The Hartree–Fock weight in AsS⁺, from energy moments

AsS⁺ has a bond of 1.95 Å, with z pointing from As to S. Ĥ is the Coulomb Hamiltonian of 10 electrons (38 more are frozen) in 8 orbitals: 10σ² 11σ² 12σ² 5π⁴ of Hartree–Fock (RHF) in cc-pVTZ, and the 3 virtual combinations closest to the STO-3G space. Its rounded integrals define a finite-basis problem, not the continuum one. Energies are in mEh, with totals counted from E(RHF) = −2631.510 Eh. The Fock levels are 10σ −1265 (64% on S), 11σ −944 (57% on As), 12σ −708 (53% on As), 5π −670 (67% on S), 6π −213 (67% on As) and 13σ 93 (54% on As). Percentages are uncertified weights of orbitals on atoms and, below, of vectors in excitations i → a of the RHF determinant (only the largest are listed).

ψ is the lowest of 328 ¹A₁ states (in C₂v), with energy E₀. Bound w = |⟨Φ|ψ⟩|², for the RHF determinant Φ, from its Lanczos coefficients a_k (diagonal) and b_k, which encode its energy moments, and a sharp floor under the second level. Bounds are rounded outwards. Widths are taken from the printed bounds; other table entries, intermediate steps and diagnostics use unrounded values.

As exceptions, (V/D)², the share of the variance and the share of the slack come from the printed numbers.

The second ¹A₁ level (91% 5π → 6π), rounded down, is β = 100. A verified Cholesky factorization of Ĥ − β plus a rank-one term proves that only ψ lies below it (this step needs the whole matrix, and is not timed below). So w is Φ's whole weight below 100. These are the heaviest excitations in ψ, each with the norm V and mean energy D of its part of ĤΦ, and the first-order weight (V/D)² (all uncertified):
excitation | coupling V | energy D | (V/D)² | weight in ψ
5π² → 6π² | 188 | 742 | 0.064 | 0.057
12σ 5π → 6π 13σ | 169 | 994 | 0.029 | 0.015
11σ² → 6π² | 87 | 947 | 0.0084 | 0.0056
5π → 6π | 0 | – | 0 | 0.0049
10σ 5π → 6π 13σ | 94 | 1452 | 0.0042 | 0.0037

Their V² make up 81% of the variance, b₁² = 314.81². With a₁ = 0, Cantelli's inequality gives w ≥ 100²/(100² + 314.81²) ≈ 0.091. Next, a₂ = 1252.57, so the Ritz values are 626.285 ∓ √(626.285² + 314.81²) = −74.67 and 1327.24. As E₀ is below the first, averaging (Ĥ − 1327.24)² in Φ gives w ≤ (314.81² + 1327.24²)/1401.91² ≈ 0.947 (Gauss). For the other side, the pivots of the Lanczos matrix minus β start from d₁ = −100, with d₂ = 1252.57 − 100 + 314.81²/100 = 2143.6. Closing the chain with a* = β + b₂²/d₂ = 100 + 649.49²/2143.6 = 296.8 makes β an eigenvalue, with the levels −180.5, 100 and 1629.8 (Gauss–Radau) and the lowest eigenvector (1, −0.5733, 0.7801). No spectrum with these moments has less weight below β (Chebyshev–Markov–Stieltjes), so w ≥ 1/(1 + 0.5733² + 0.7801²) ≈ 0.516.

Repeating this for 10 steps (2 ms to find a_k and b_k), the lowest levels also enclose E₀ (Lehmann, Ritz). The last column uses the uncertified w = 0.8984:
k | a_k | b_k | d_k | a* | E₀ ≥ | E₀ ≤ | w ≥ | w ≤ | width/(1 − w)
1 | 0 | 315 | −100 | −891 | −991.1 | 0 | 0.091 | 1 | 8.9
2 | 1253 | 649 | 2144 | 297 | −180.5 | −74.6 | 0.516 | 0.947 | 4.2
3 | 2041 | 987 | 1744 | 659 | −111.6 | −86.8 | 0.767 | 0.924 | 1.5
4 | 2367 | 1229 | 1708 | 984 | −98.4 | −90.1 | 0.848 | 0.913 | 0.64
5 | 2546 | 1296 | 1561 | 1176 | −94.9 | −91.5 | 0.876 | 0.907 | 0.31
6 | 2640 | 1088 | 1464 | 909 | −93.5 | −92.1 | 0.889 | 0.903 | 0.14
7 | 2039 | 966 | 1131 | 926 | −92.96 | −92.48 | 0.8945 | 0.9005 | 0.059
8 | 2040 | 1009 | 1113 | 1015 | −92.80 | −92.60 | 0.8965 | 0.8993 | 0.028
9 | 2531 | 1227 | 1516 | 1093 | −92.729 | −92.648 | 0.8975 | 0.8988 | 0.013
10 | 2396 | 916 | 1303 | 744 | −92.695 | −92.667 | 0.89805 | 0.89854 | 0.0048

At k = 3, 84% of the slack is in the lower bound, whose spectrum puts 0.18 at 100. The true second level has no weight, and the heaviest excited levels have 0.016 at 204 (53% 5π → 6π), 0.017 at 479 (52% 5π² → 6π²) and 0.011 at 1035 (23% 12σ² → 13σ²), uncertified. Lowering β to 4 or −54 would leave w ≥ 0.515 or 0.117. Knowing E₀ = −92.67 would give Eckart's w ≥ 100/192.67 ≈ 0.519, and Gordon's w ≤ 1/(1 + (92.67/314.81)²) ≈ 0.921, and then [0.836, 0.908] at k = 2, [0.881, 0.903] at k = 3 and [0.8919, 0.9002] at k = 4.

Varying As–S, with new orbitals each time:
As–S | b₁ | a₂ | b₂ | β | w ≥ (Cantelli) | w at k = 2 | w later | heaviest excitation
1.70 Å | 291 | 1384 | 649 | 196 | 0.312 | [0.745, 0.961] | [0.9321, 0.9357] at k = 6 | 3.7% 5π² → 6π²
1.95 Å | 315 | 1253 | 649 | 100 | 0.091 | [0.516, 0.947] | [0.8965, 0.8993] at k = 8 | 5.7% 5π² → 6π²
2.30 Å | 341 | 1105 | 677 | −10 | none | [0.130, 0.926] | [0.8077, 0.8107] at k = 11 | 9.6% 5π² → 6π²
2.60 Å | 337 | 990 | 692 | −83 | none | [0.001, 0.914] | [0.6311, 0.6345] at k = 14 | 11% 5π² → 6π²
3.10 Å | 200 | 860 | 399 | −130 | none | [0, 0.954] | [0.0947, 0.0999] at k = 20 | 44% 12σ 5π → 6π 13σ

So w falls at each step from 1.70 Å to 3.10 Å.